The order of the levels of a one-electron model of Ds⁵⁺

In the continuum in three dimensions, H = −½∇² + V(r) in atomic units, with V(r) = −(6 + 104/(1 + 5.1(e^(1.4r) − 1)))/r. The parameters are round model values. A level's label starts with its number of radial nodes plus ℓ + 1. In what order do the bound levels come, as 105 spin-½ particles fill them, and how short a proof does each step have?

Bounds are rounded outwards (lower ones down, upper ones up), and each staircase's heights away from the curve that it bounds, sometimes with an extra margin. Gaps between levels come from the printed numbers.

At a fixed energy ε, w = √r times the radial function obeys w″ = Qw in the variable ln r, with Q = (ℓ + ½)² + 2r²(V − ε). By Sturm's theorem its zeros count the sector's levels below ε, and raising Q can only remove zeros. So a staircase above Q can prove that one level is below ε, and a staircase below Q that the next is above. The table lists consecutive levels from a validated integration, leaving out the deepest, with the running number of states. It then gives the gap to the next level, between the middles of their intervals and relative to the lower one's binding energy, a separating ε, and the fewest steps found for the two staircases, with at most 60 each and round radii.

level | E between | states | gap | ε | steps
5s | −22.08 and −22.07 | 62 | 13% | – | none found
5p | −19.30 and −19.29 | 68 | 27% | −16 | 42 + 48
5d | −14.16 and −14.15 | 78 | 46% | −10 | 18 + 15
5f | −7.640 and −7.639 | 92 | 14% | – | none found
6s | −6.562 and −6.561 | 94 | 16% | – | none found
6p | −5.505 and −5.504 | 100 | 33% | −4.6 | 52 + 26
6d | −3.699 and −3.698 | 110 | 36% | −3 | 31 + 39
7s | −2.352 and −2.351 | 112 | 15% | – | none found
7p | −1.998 and −1.997 | 118 | 9.7% | – | none found
6f | −1.805 and −1.804 | 132 | – | – | –
In this model the 105 particles leave five places free in 6d.

One of these pairs of staircases is written out below. On a step of height ±k², let a be k times its length in ln r. Then y = w′/w becomes k(y + k tanh a)/(k + y tanh a) for +k², and k(y − k tan a)/(k + y tan a) for −k². A finite first step starts w at y = k, and the last step adds a zero if it's entered with y < −k. A wall is an infinitely high step, which starts w at zero or ends the count. Each row gives the radius where a step ends, its height (proved in interval arithmetic), a, the new y and the zeros so far. The proof itself uses unrounded a and y.

For 5d < −10, Q = 6.25 − 12r + 20r² − 2080r/(51e^(1.4r) − 41), and a staircase above Q must give at least three zeros:
r | height | a | y | zeros
0.023 | 6.3 | – | 2.510 | 0
0.035 | 1.9 | 0.5787 | 1.656 | 0
0.046 | 0.1 | 0.08642 | 1.160 | 0
0.058 | −1.4 | 0.2743 | 0.6481 | 0
0.069 | −2.8 | 0.2906 | 0.1323 | 0
0.082 | −3.9 | 0.3409 | −0.5550 | 0
0.097 | −5.1 | 0.3794 | −1.614 | 0
0.17 | −6.3 | 1.408 | 5.793 | 1
0.21 | −10.1 | 0.6716 | 1.334 | 1
0.52 | −11.3 | 3.048 | 1.714 | 2
0.61 | −9.7 | 0.4972 | 0.01826 | 2
0.69 | −7.9 | 0.3464 | −0.9938 | 2
0.77 | −5.8 | 0.2642 | −1.852 | 2
0.87 | −2.8 | 0.2043 | −2.853 | 2
0.99 | 1.4 | 0.1529 | −4.216 | 2
1.2 | 10 | 0.6083 | −9.050 | 2
1.75 | 39.9 | 2.383 | 6.952 | 3
∞ | wall | – | – | 3

For 5f > −10, Q = 12.25 − 12r + 20r² − 2080r/(51e^(1.4r) − 41), and a staircase below Q must give at most one zero:
r | height | a | y | zeros
0.063 | 2.66 | – | 1.631 | 0
0.086 | 0.54 | 0.2287 | 1.198 | 0
0.105 | −0.88 | 0.1873 | 0.8217 | 0
0.125 | −2.1 | 0.2527 | 0.3904 | 0
0.145 | −3.12 | 0.2622 | −0.07890 | 0
0.17 | −4.13 | 0.3233 | −0.7697 | 0
0.205 | −5.19 | 0.4265 | −2.132 | 0
0.49 | −6.74 | 2.262 | 0.5039 | 1
0.57 | −5.74 | 0.3623 | −0.3744 | 1
0.65 | −4.5 | 0.2786 | −1.033 | 1
0.74 | −2.88 | 0.2201 | −1.636 | 1
0.85 | −0.67 | 0.1134 | −2.239 | 1
1 | 2.53 | 0.2585 | −2.852 | 1
1.4 | 7.7 | 0.9337 | −3.311 | 1
∞ | 25.58 | – | k ≈ 5.058 | 1